Charge transfer with four strictly correlated electrons on 9 sites of a simple cubic lattice

A finite lattice model has four electrons, at most one per site. The sites are A (0,0,0), B (0,2,0), C (0,1,1), D (0,2,1), E (4,1,0), F (5,1,0), G (5,1,1), H (5,0,2), J (5,1,2). The Coulomb pair energy 36/r is rounded to w = 36, 25, 18, 16, 15, 9, 8, 7, 7, 7, 7, 7, 6 at squared distances r² = 1, 2, 4, 5, 6, 17, 18, 25, 26, 27, 29, 30, 33. For 0 ≤ x ≤ 1 the mean occupations are ρ = A 1 − x, B 0.7, C 0.9, D 1 − x, E 0.2, F x, G 0.1, H 0.1, J x. A plan is a mixture of configurations (lists of occupied sites) with these means, and V(x) is the least mean repulsion of any plan.

The pair energies are
   B  C  D E  F  G  H  J
A 18 25 16 9  7  7  7  7
B    25 36 9  7  7  6  7
C       36 9  7  7  7  7
D          8  7  7  7  7
E            36 25 15 16
F               36 16 18
G                  25 36
H                     36

Lower bounds. For a potential u on the sites, let c be the least of repulsion minus summed u over the 126 configurations. Averaging over a plan gives V(x) ≥ c + Σ u_i ρ_i(x), a line of slope u_F + u_J − u_A − u_D. Each u below is optimal at the stated x, and a configuration that attains c is in brackets.
1. At x = 0, u = (39, 59, 66, 68, 6, 1, 1, 0, 1) has c = 156 − 232 = −76 (ABCD) and Σuρ = 209 − 105x, so V ≥ 133 − 105x.
2. At x = 1, u = (0, 8, 9, 8, 30, 41, 48, 28, 41) has c = 62 − 90 = −28 (ADFJ) and Σuρ = 35.3 + 74x, so V ≥ 7.3 + 74x.
3. Lines 1 and 2 cross at x ≈ 0.70, where u = (20, 20, 40, 30, 14, 12, 12, 0, 3) has c = 98 − 102 = −4 (ACDF) and Σuρ = 104 − 35x, so V ≥ 100 − 35x.
4. Lines 1 and 3 cross at x ≈ 0.47, where u = (21, 41, 48, 50, 5, 3, 3, 0, 3) has c = 89 − 113 = −24 (ABCF) and Σuρ = 144.2 − 65x, so V ≥ 120.2 − 65x.
5. Lines 2 and 3 cross at x ≈ 0.85, where u = (0, 0, 20, 11, 22, 21, 19, 7, 10) has c = 71 − 51 = 20 (ACFJ) and Σuρ = 36 + 20x, so V ≥ 56 + 20x.
6. Lines 1 and 4 cross at x = 0.32, where u = (23, 43, 50, 52, 6, 1, 1, 0, 1) has c = 89 − 117 = −28 (ABCF) and Σuρ = 151.4 − 73x, so V ≥ 123.4 − 73x.
7. Lines 3 and 4 cross at x ≈ 0.67, where u = (20, 33, 40, 43, 5, 3, 3, 0, 3) has c = 91 − 99 = −8 (ABDF) and Σuρ = 123.4 − 57x, so V ≥ 115.4 − 57x.
8. Lines 2 and 5 cross at x ≈ 0.90, where u = (0, 8, 9, 8, 30, 40, 47, 28, 40) has c = 62 − 88 = −26 (ADFJ) and Σuρ = 35.2 + 72x, so V ≥ 9.2 + 72x.
9. Lines 4 and 6 cross at x = 0.4, where u = (21, 41, 48, 50, 5, 2, 2, 0, 2) has c = 89 − 112 = −23 (ABCF) and Σuρ = 144.1 − 67x, so V ≥ 121.1 − 67x.
10. Lines 6 and 9 cross at x ≈ 0.38, where u = (23, 43, 50, 52, 7, 2, 2, 0, 2) has c = 89 − 118 = −29 (ABCF) and Σuρ = 151.7 − 71x, so V ≥ 122.7 − 71x.

Upper bounds. At both ends, and wherever the highest line changes, a plan attains it:
x = 0: 0.6 ABCD + 0.2 ACDE + 0.1 ABDH + 0.1 ACDG costs 0.6·156 + 0.2·103 + 0.1·90 + 0.1·98 = 133.
Lines 1 and 6, x = 9.6/32 = 0.3: 0.3 BCDF + 0.2 ABCJ + 0.2 ACDE + 0.1 ABCH + 0.1 ABDG + 0.1 ACDJ costs 0.3·118 + 0.2·89 + 0.2·103 + 0.1·88 + 0.1·91 + 0.1·98 = 101.5.
Lines 6 and 10, x = 0.7/2 = 0.35: 0.25 BCDF + 0.2 ACDJ + 0.15 ABCJ + 0.1 ABCF + 0.1 ABDG + 0.1 ACDE + 0.1 BCEH costs 0.25·118 + 0.2·98 + 0.15·89 + 0.1·89 + 0.1·91 + 0.1·103 + 0.1·71 = 97.85.
Lines 10 and 9, x = 1.6/4 = 0.4: 0.3 ACDJ + 0.2 ABCF + 0.2 BCDF + 0.1 ABDG + 0.1 BCEH + 0.1 BCEJ costs 0.3·98 + 0.2·89 + 0.2·118 + 0.1·91 + 0.1·71 + 0.1·73 = 94.3.
Lines 9 and 4, x = 0.9/2 = 0.45: 0.25 ACDJ + 0.2 BCEJ + 0.15 ABCF + 0.15 BCDF + 0.1 ABDG + 0.1 BCFH + 0.05 ACDF costs 0.25·98 + 0.2·73 + 0.15·89 + 0.15·118 + 0.1·91 + 0.1·68 + 0.05·98 = 90.95.
Lines 4 and 7, x = 4.8/8 = 0.6: 0.3 BCFJ + 0.2 ACDF + 0.2 BCEJ + 0.1 ABDG + 0.1 ACDJ + 0.1 BCFH costs 0.3·71 + 0.2·98 + 0.2·73 + 0.1·91 + 0.1·98 + 0.1·68 = 81.2.
Lines 7 and 3, x = 15.4/22 = 0.7: 0.5 BCFJ + 0.1 ACDF + 0.1 ACDG + 0.1 ADEJ + 0.1 BCEJ + 0.1 BCFH costs 0.5·71 + 0.1·98 + 0.1·98 + 0.1·63 + 0.1·73 + 0.1·68 = 75.5.
Lines 3 and 5, x = 44/55 = 0.8: 0.6 BCFJ + 0.1 ACFJ + 0.1 ADEG + 0.1 BCFH + 0.1 CDEJ costs 0.6·71 + 0.1·71 + 0.1·72 + 0.1·68 + 0.1·83 = 72.
Lines 5 and 8, x = 46.8/52 = 0.9: 0.7 BCFJ + 0.1 ADFJ + 0.1 CEFJ + 0.1 CEGH costs 0.7·71 + 0.1·62 + 0.1·93 + 0.1·88 = 74.
Lines 8 and 2, x = 1.9/2 = 0.95: 0.65 BCFJ + 0.15 CEFJ + 0.05 ADFJ + 0.05 BFHJ + 0.05 CEGJ + 0.05 CFGH costs 0.65·71 + 0.15·93 + 0.05·62 + 0.05·90 + 0.05·100 + 0.05·98 = 77.6.
x = 1: 0.6 BCFJ + 0.2 CEFJ + 0.1 BFHJ + 0.1 CFGJ costs 0.6·71 + 0.2·93 + 0.1·90 + 0.1·111 = 81.3.
Mixing neighbouring plans attains it in between, so V is exact throughout. Its greatest sag below its end-to-end chord is 21.31, and relative to that the largest gap was 76% with 2 lines, 28% with 3, 13% with 4, 3.0% with 5, 2.8% with 6, 0.47% with 7 or 8 and 0.31% with 9.

At a kink two potentials are optimal, so their difference stops a combination of counts n from fluctuating:
x | slope | in every optimal plan
0.3 | −105 → −73 | n(ABCD) = 3
0.35 | −73 → −71 | n(EFGJ) = 1
0.4 | −71 → −67 | n(FGHJ) = 1
0.45 | −67 → −65 | n(FGJ) = 1
0.6 | −65 → −57 | 8n(BC) + 7n(D) + n(A) = 16, and also n(ABC) = 2
0.7 | −57 → −35 | 9n(EFG) − 13n(BD) = −4
0.8 | −35 → 20 | 29n(F) + 28n(E) + 27n(GHJ) + n(D) = 56, and also n(EF) = 1
0.9 | 20 → 72 | 22n(J) + 20n(G) + 13n(H) + 11n(F) − 8n(A) − 11n(D) − 19n(C) = 14, and also n(AC) = 1
0.95 | 72 → 74 | n(FGJ) = 2
For any bias b between −35 and 20, V(x) − bx is least at x = 0.8.